Anticommutation bounds for Ising bonds with mixed axes in a field on a polyhedron of 10 triangles and 3 quadrilaterals

With Pauli matrices X, Y, Z on 10 sites, H is the sum of
−3XᵢXⱼ on i–j = 2–3, 2–9, 3–5, 5–6, 6–10, 9–10
−3ZᵢZⱼ on i–j = 2–4, 2–8, 4–5, 4–7, 4–8, 5–7, 7–8, 7–10, 8–10
−YᵢYⱼ on i–j = 1–2, 1–5, 1–10, 3–4, 6–7, 8–9
−Zᵢ on every site
Bound its lowest eigenvalue E₀.

Bounds, including those on the stars' eigenvalues, are rounded outwards (lower ones down, upper ones up). Percentages come from the printed bounds.

The 31 terms alone give E₀ ≥ −15×3 − 16×1 = −61. If strings P anticommute in pairs, (Σ cP)² = Σ c². Split H into such groups, and add up their minima:
  −3X₂X₃ − 3Z₂Z₄ − Y₃Y₄ ≥ −√19
  −3X₂X₉ − 3Z₂Z₈ − Y₁Y₂ ≥ −√19
  −3X₃X₅ − 3Z₄Z₅ − Y₁Y₅ ≥ −√19
  −3X₅X₆ − 3Z₅Z₇ − Y₆Y₇ ≥ −√19
  −3X₆X₁₀ − 3Z₇Z₁₀ − Y₁Y₁₀ ≥ −√19
  −3X₉X₁₀ − 3Z₈Z₁₀ − Y₈Y₉ ≥ −√19
  the 13 terms left, one by one, ≥ −19
So E₀ ≥ −6×√19 − 3×3 − 10×1 ≥ −45.154.

Halving some terms between two groups does better:
  −1.5X₂X₃ − 3Z₂Z₄ − 0.5Y₃Y₄ ≥ −√11.5
  −1.5X₂X₃ − 3Z₂Z₈ − 0.5Y₁Y₂ ≥ −√11.5
  −1.5X₂X₉ − 0.5Y₁Y₂ − Z₂ ≥ −√3.5
  −1.5X₂X₉ − 0.5Y₈Y₉ − Z₉ ≥ −√3.5
  −1.5X₃X₅ − 0.5Y₃Y₄ − Z₃ ≥ −√3.5
  −1.5X₃X₅ − Z₅ ≥ −√3.25
  −1.5X₅X₆ − 3Z₄Z₅ − 0.5Y₁Y₅ ≥ −√11.5
  −1.5X₅X₆ − 3Z₅Z₇ − 0.5Y₁Y₅ ≥ −√11.5
  −1.5X₆X₁₀ − 3Z₈Z₁₀ − 0.5Y₁Y₁₀ ≥ −√11.5
  −1.5X₆X₁₀ − Z₆ ≥ −√3.25
  −1.5X₉X₁₀ − 3Z₇Z₁₀ − 0.5Y₁Y₁₀ ≥ −√11.5
  −1.5X₉X₁₀ − Z₁₀ ≥ −√3.25
  −3Z₄Z₇ − 0.5Y₆Y₇ ≥ −√9.25
  −3Z₄Z₈ − 0.5Y₈Y₉ ≥ −√9.25
  −3Z₇Z₈ − 0.5Y₆Y₇ ≥ −√9.25
  the 4 terms left, one by one, ≥ −4
So E₀ ≥ −6×√11.5 − 3×√3.5 − 3×√3.25 − 3×√9.25 − 4×1 ≥ −44.492.

Or split H into stars, each with the field on a site and half of each of its bonds. Their lowest eigenvalues are at least −1.803 for {1}, −5.025 for {2,5,10}, −3.202 for {3,6,9} and −7.018 for {4,7,8}, so E₀ ≥ −47.538.

From above, take a stabilizer state with Z₁ = Z₂ = Z₃ = Z₄ = Z₅ = Z₆ = Z₇ = Z₈ = Z₉ = Z₁₀ = +1. Then Z₂Z₄ = Z₂·Z₄ = +1, Z₂Z₈ = Z₂·Z₈ = +1, Z₄Z₅ = Z₄·Z₅ = +1, Z₄Z₇ = Z₄·Z₇ = +1, Z₄Z₈ = Z₄·Z₈ = +1, Z₅Z₇ = Z₅·Z₇ = +1, Z₇Z₈ = Z₇·Z₈ = +1, Z₇Z₁₀ = Z₇·Z₁₀ = +1 and Z₈Z₁₀ = Z₈·Z₁₀ = +1. The other 12 terms average 0, as each anticommutes with one of these (X₂X₃ with Z₂, X₂X₉ with Z₂, X₃X₅ with Z₃, X₅X₆ with Z₅, X₆X₁₀ with Z₆, X₉X₁₀ with Z₉, Y₁Y₂ with Z₁, Y₁Y₅ with Z₁, …). So E₀ ≤ −9×3 − 10×1 = −37.

Diagonalization certifies −41.61671 ≤ E₀ ≤ −41.61670. Relative to that upper bound, the groups are 6.9% off, the stars 14% and the stabilizer state 11%. A moment bound minimizes ⟨H⟩ requiring only ⟨O†O⟩ ≥ 0, for O in the span of 1 and:
  the 30 single Paulis (40 moments after symmetry): E₀ ≥ −51.398, 24% off
  the 31 terms, knowing only which anticommute (Lovász): E₀ ≥ −43.417, 4.3% off
  the terms, with their true products (78 moments): E₀ ≥ −43.320, 4.1% off
  + all strings on a site or bond (661 moments, 2 s): E₀ ≥ −41.672, 0.13% off
  + products of touching terms (949 moments, 4 s): E₀ ≥ −41.634, 0.042% off
  + products of any two terms (2603 moments, 100 s): E₀ ≥ −41.6168, <0.001% off

Uncertified means of each type of term:
term | Lovász | last relaxation | a ground state
XX | 0.594 | 0.559 | 0.559
ZZ | 0.858 | 0.860 | 0.860
YY | 0.138 | 0.082 | 0.082
Z | 0.871 | 0.785 | 0.785